Five protons and seven neutrons in the 0g9/2 shell with a repulsion in J = 9 pairs alone: bounds on the lowest T = 1 level

Five protons and seven neutrons occupy one j = 9/2 orbit, a finite basis of 20 states. In MeV,
H = n₉,
where n_J counts the pairs of angular momentum J = 0, …, 9 (isospin 1 for even J, 0 for odd). The lowest level thus has as few J = 9 pairs as its quantum numbers permit. Bound E, the lowest of the 1,204 levels with isospin T = 1 and any total spin I.

After allowing for any numerical error, bounds are rounded outwards (lower ones down, upper ones up). The percentage comes from the printed numbers.

⟨H⟩ depends only on the mean n_J ≥ 0, so minimizing it under any conditions that every state obeys bounds E from below. There are 12·11/2 = 66 pairs, so E ≥ 66·0 = 0. Written as a sum over pairs, T² fixes Y = n₀ + n₂ + n₄ + n₆ + n₈ at T(T + 1)/2 + 3·12·10/8 = 46. These sum rules still give 0.000, at n₀ = 46 and n₁ = 20.

The square of the rank-k multipole operator (k = 1, …, 9) can't be negative. Recoupled into pairs, it is G_k = 12 + 2 Σ R_k(J) n_J ≥ 0, with R_k(J) = −10(−1)^J{9/2 9/2 J; 9/2 9/2 k} (a 6j symbol). The isovector one (k ≥ 1) is G′_k = 36 + 2 (Σ_(J even) − 3 Σ_(J odd)) R_k(J) n_J ≥ 0. The eight holes form pairs too. In a channel of w = 2J + 1 (singlet) or 3(2J + 1) (triplet) states, reordering the operators counts h_J = n_J + w(1 − 2·12/20) ≥ 0 of them, so n₀ ≥ 3/5, n₁ ≥ 3/5, n₂ ≥ 3, n₃ ≥ 7/5, n₄ ≥ 27/5, n₅ ≥ 11/5, n₆ ≥ 39/5, n₇ ≥ 3, n₈ ≥ 51/5 and n₉ ≥ 19/5. The SO(5) quasi-spin Casimir gives n₀ = [(12 − v)(14 − v)/4 + t(t + 1) − 2]/10 at seniority v and reduced isospin t. State counting allows (v, t) = (2, 1), (2, 0), (4, 2), (4, 1) and (6, 2), with n₀ = 3, 14/5, 12/5, 2 and 8/5, and three more, down to 3/5, so n₀ ≤ 3.

Of these 29 inequalities the minimum violates 17. Each step imposes the violated one that raises the bound most. Only the closest runners-up are named, and bounds come from the unrounded minima.
1. Imposing n₉ ≥ 19/5 gives E ≥ 3.8000, at n₀ = 46, n₁ = 81/5 and n₉ = 19/5. In its place, n₂ ≥ 3 would give no gain, n₃ ≥ 7/5 would give no gain and n₄ ≥ 27/5 would give no gain.
2. Imposing n₂ ≥ 3 gains nothing, but moves the minimum to n₀ = 43, n₁ = 81/5, n₂ = 3 and n₉ = 19/5.
3. Imposing n₃ ≥ 7/5 gains nothing, but moves the minimum to n₀ = 43, n₁ = 74/5, n₂ = 3, n₃ = 7/5 and n₉ = 19/5.
4. Imposing n₄ ≥ 27/5 gains nothing, but moves the minimum to n₀ = 188/5, n₁ = 74/5, n₂ = 3, n₃ = 7/5, n₄ = 27/5 and n₉ = 19/5.
5. Imposing n₅ ≥ 11/5 gains nothing, but moves the minimum to n₀ = 188/5, n₁ = 63/5, n₂ = 3, n₃ = 7/5, n₄ = 27/5, n₅ = 11/5 and n₉ = 19/5.
6. Imposing n₆ ≥ 39/5 gains nothing, but moves the minimum to n₀ = 149/5, n₁ = 63/5, n₂ = 3, n₃ = 7/5, n₄ = 27/5, n₅ = 11/5, n₆ = 39/5 and n₉ = 19/5.
7. Imposing n₇ ≥ 3 gains nothing, but moves the minimum to n₀ = 149/5, n₁ = 48/5, n₂ = 3, n₃ = 7/5, n₄ = 27/5, n₅ = 11/5, n₆ = 39/5, n₇ = 3 and n₉ = 19/5.
8. Imposing n₈ ≥ 51/5 gains nothing, but moves the minimum to n₀ = 98/5, n₁ = 48/5, n₂ = 3, n₃ = 7/5, n₄ = 27/5, n₅ = 11/5, n₆ = 39/5, n₇ = 3, n₈ = 51/5 and n₉ = 19/5.
9. G₁ = 12 − (198 n₀ + 190 n₁ + 174 n₂ + 150 n₃ + 118 n₄ + 78 n₅ + 30 n₆ − 26 n₇ − 90 n₈ − 162 n₉)/99 is −47.3 there. Imposing G₁ ≥ 0 gains nothing, but moves the minimum to n₂ = 3, n₃ = 7/5, n₄ = 27/5, n₅ = 44/5, n₆ = 137/5, n₇ = 6, n₈ = 51/5 and n₉ = 19/5.
10. Imposing n₀ ≥ 3/5 gains nothing, but moves the minimum to n₀ = 3/5, n₁ = 122/45, n₂ = 3, n₃ = 7/5, n₄ = 27/5, n₅ = 11/5, n₆ = 134/5, n₇ = 89/9, n₈ = 51/5 and n₉ = 19/5.
11. G₂ = 12 + (66 n₀ + 58 n₁ + 43 n₂ + 23 n₃ + n₄ − 19 n₅ − 32 n₆ − 32 n₇ − 12 n₈ + 36 n₉)/33 is −13.4 there. Imposing G₂ ≥ 0 gains nothing, but moves the minimum to n₀ = 3/5, n₁ ≈ 6.22, n₂ = 3, n₃ = 7/5, n₄ = 27/5, n₅ = 11/5, n₆ = 717/35, n₇ = 134/21, n₈ = 578/35 and n₉ = 19/5.
12. G₃ = 12 − (6006 n₀ + 4550 n₁ + 2093 n₂ − 555 n₃ − 2429 n₄ − 2709 n₅ − 1120 n₆ + 1568 n₇ + 2940 n₈ − 1764 n₉)/3003 is −3.73 there. Imposing G₃ ≥ 0 gains nothing, but moves the minimum to n₀ = 3/5, n₁ = 377/70, n₂ = 3, n₃ = 7/5, n₄ = 27/5, n₅ = 368/65, n₆ ≈ 18.99, n₇ ≈ 3.75, n₈ ≈ 18.01 and n₉ = 19/5.
13. G₅ = 12 − (858 n₀ + 338 n₁ − 247 n₂ − 387 n₃ − 17 n₄ + 339 n₅ + 104 n₆ − 376 n₇ + 204 n₈ − 36 n₉)/429 is −4.3 there. Imposing G₅ ≥ 0 gains nothing, but moves the minimum to n₀ = 3/5, n₁ ≈ 4.59, n₂ = 3, n₃ ≈ 3.20, n₄ = 27/5, n₅ ≈ 3.96, n₆ ≈ 19.25, n₇ ≈ 4.45, n₈ ≈ 17.75 and n₉ = 19/5.
14. G₆ = 12 + (858 n₀ + 130 n₁ − 416 n₂ − 160 n₃ + 328 n₄ + 104 n₅ − 365 n₆ + 247 n₇ − 75 n₈ + 9 n₉)/429 is −1.3 there. Imposing G₆ ≥ 0 gains nothing, but moves the minimum to n₀ ≈ 1.62, n₁ ≈ 2.19, n₂ = 3, n₃ ≈ 5.90, n₄ = 27/5, n₅ = 11/5, n₆ ≈ 18.70, n₇ ≈ 5.91, n₈ ≈ 17.29 and n₉ = 19/5.
15. G₇ = 12 − (43758 n₀ − 5746 n₁ − 21216 n₂ + 11424 n₃ + 11288 n₄ − 19176 n₅ + 12597 n₆ − 4603 n₇ + 927 n₈ − 81 n₉)/21879 is −1.9 there. Imposing G₇ ≥ 0 gains nothing, but moves the minimum to n₀ ≈ 0.922, n₁ ≈ 3.35, n₂ = 3, n₃ ≈ 4.78, n₄ ≈ 6.15, n₅ = 11/5, n₆ ≈ 18.61, n₇ ≈ 5.87, n₈ ≈ 17.31 and n₉ = 19/5.
16. G′₂ = 36 + (66 n₀ − 174 n₁ + 43 n₂ − 69 n₃ + n₄ + 57 n₅ − 32 n₆ + 96 n₇ − 12 n₈ − 108 n₉)/33 is −1.62 there. Imposing G′₂ ≥ 0 gains nothing, but moves the minimum to n₀ ≈ 1.58, n₁ ≈ 1.71, n₂ = 3, n₃ ≈ 7.23, n₄ = 27/5, n₅ ≈ 4.26, n₆ ≈ 15.90, n₇ = 3, n₈ ≈ 20.11 and n₉ = 19/5.
Now all 29 hold, and n₃ ≥ 7/5, n₅ ≥ 11/5, n₆ ≥ 39/5, n₈ ≥ 51/5, n₀ ≥ 3/5, G₂, G₃ and G₅ are no longer tight. The linear program's multipliers give a certificate, in which no term after the first is negative in this sector. Using Σ n_J = 66,
H = 3.8 + h₉ ≥ 3.8.
Leaving out one group at a time, the linear program falls to 2.285 without the hole pairs, and can spare seniority, the G′_k, the even-rank G_k or the odd-rank G_k.

Trial states in this sector bound E from above. The best T = 1 vector in 1,810 determinants (0.3 s), with n_J ≈ 0.95, 1.48, 4.74, 3.44, 8.54, 5.23, 12.81, 6.06, 18.96, 3.80, gives E ≤ 3.8001. Before rounding, the best vector is within 10⁻⁶ MeV of the linear program (10 ms), so 3.8000 ≤ E ≤ 3.8001 MeV. The sum rules alone fell short by 122% of the 3.1090 MeV of binding below 6.9091, the mean energy of all T = 1 states.

With five protons, other numbers of neutrons and the least isospin that each allows, the lower bound and the upper one are:
neutrons | levels | linear program | E ≤
5 | 1,064 | 0.00 | 1.34
6 | 1,548 | 1.90 | 1.91
7 | 1,204 | 3.80 | 3.81
8 | 568 | 5.70 | 5.71
9 | 156 | 7.60 | 7.61
The second difference E(6) + E(8) − 2E(7) is therefore between −0.02 and 0.02 MeV. Its sign is left open.